Certified correlations of the spin-½ Heisenberg bond-alternating diamond chain

Each cell n ∈ ℤ has spins aₙ, bₙ and cₙ of length ½ (ħ = 1), and

H = Σₙ [aₙ·bₙ + aₙ·cₙ + 0.25 (bₙ·aₙ₊₁ + cₙ·aₙ₊₁) + 2 bₙ·cₙ].

Bound the mean of O = aₙ·bₙ, averaged over n, in every ground state, and then other correlations.

Bounds, including those on probabilities, are rounded outwards (lower ones down, upper ones up). Widths and probabilities come from the printed bounds.

The spectrum of O runs from −0.75 to 0.25. A matrix-product state of bond dimension χ = 2 has energy at most U = −1.499999 per cell. A ground state of H is a trial state for H + tΣₙO, so if that operator's energy is at least L(t), then t⟨O⟩ ≥ L(t) − U.

For t = 0.25, that operator is the sum of the translates of

K = 1.25 a₁·b₁ + a₁·c₁ + 0.25 b₁·a₂ + 0.25 c₁·a₂ + 2 b₁·c₁.

For total spin 0, with a₁ + b₁ of length 0 or 1, the matrix is [[−9/8, 3√3/16], [3√3/16, −5/4]]. The sectors of K begin at −(19 + 2√7)/16 ≈ −1.5182 for total spin 0, −1.512 for 1 and 1.1875 for 2. So ⟨O⟩ ≥ (−1.519 + 1.499999)/0.25 ≥ −0.077.

For t = −0.25, take

K = 0.75 a₁·b₁ + a₁·c₁ + 0.25 b₁·a₂ + 0.25 c₁·a₂ + 2 b₁·c₁.

For total spin 0, with a₁ + b₁ of length 0 or 1, the matrix is [[−3/4, 3√3/16], [3√3/16, −11/8]]. The sectors of K begin at −(17 + 2√13)/16 ≈ −1.5132 for total spin 0, −1.510 for 1 and 1.0625 for 2. So ⟨O⟩ ≤ (−1.514 + 1.499999)/(−0.25) ≤ 0.057.

Averaged over translations, any state's density matrix on the consecutive sites a₁, b₁, c₁, a₂, b₂, c₂, a₃, b₃, c₃, a₄, b₄ (written a₁…b₄) has equal marginals on its first and last eight spins. Minimizing the energy over all such matrices, at round values of t picked with hindsight from the optimization below, gives:

t | L(t) | ⟨O⟩
−0.005 | −1.500006 | ≤ 0.0014
−0.002 | −1.5000010 | ≤ 0.0010
−0.001 | −1.5000003 | ≤ 0.0013
0.001 | −1.5000003 | ≥ −0.0013
0.002 | −1.5000010 | ≥ −0.0010
0.005 | −1.500006 | ≥ −0.0014

With t optimized for each side (in places only coarsely), and shown rounded, the interval closes as follows. Each row rests on separate certificates, which are not printed. Widths are fractions of the operator's spectral range.

best cluster tried of each length, by L(0) | L(0) | best t found (lower, upper) | ⟨O⟩ | width | time
a₁…a₂ | −1.500001 | 0.0017, −0.0017 | −0.0011 to 0.0011 | 0.22% | 0.3 s
a₁…b₂ | −1.500001 | 0.0019, −0.002005 | −0.0011 to 0.0010 | 0.21% | 0.1 s
a₁…c₂ | −1.500001 | 0.0019, −0.002005 | −0.0011 to 0.0010 | 0.21% | 0.1 s
a₁…a₃ | −1.500001 | 0.0020, −0.00178 | −0.0010 to 0.0010 | 0.20% | 0.5 s
a₁…b₃ | −1.500001 | 0.0020, −0.00178 | −0.0010 to 0.0010 | 0.20% | 0.9 s
a₁…c₃ | −1.500001 | 0.0020, −0.00178 | −0.0010 to 0.0010 | 0.20% | 2 s
a₁…a₄ | −1.500001 | 0.0020, −0.00178 | −0.0010 to 0.0010 | 0.20% | 4 s
a₁…b₄ | −1.500001 | 0.0020, −0.0020 | −0.0010 to 0.0010 | 0.20% | 17 s

Without any U, a₁…b₄ allows −0.75 to 0.25; with U = −0.597 (χ = 1), −0.75 to 0.25.

The same method bounds other means. The last two columns, from the density matrix that gives L(0) and from the trial state, are uncertified.

operator | spectral range | proved on a₁…b₄ | width | at L(0) | trial state
aₙ·bₙ | 1 | −0.0010 to 0.0010 | 0.20% | 0.0000 | 0.0000
bₙ·cₙ | 1 | −0.75 to −0.74999 | 0.0010% | −0.75000 | −0.75000
aₙ·aₙ₊₁ | 1 | −0.501 to 0.25 | 75% | −0.075 | 0.250

These averages over n have consequences. The spins bₙ and cₙ are entangled for at least some n, as −0.74999 < −0.25, the limit for separable states, and form a singlet with mean probability 99.9 to 100.0%. The signs of ⟨aₙ·bₙ⟩ and ⟨aₙ·aₙ₊₁⟩ stay open.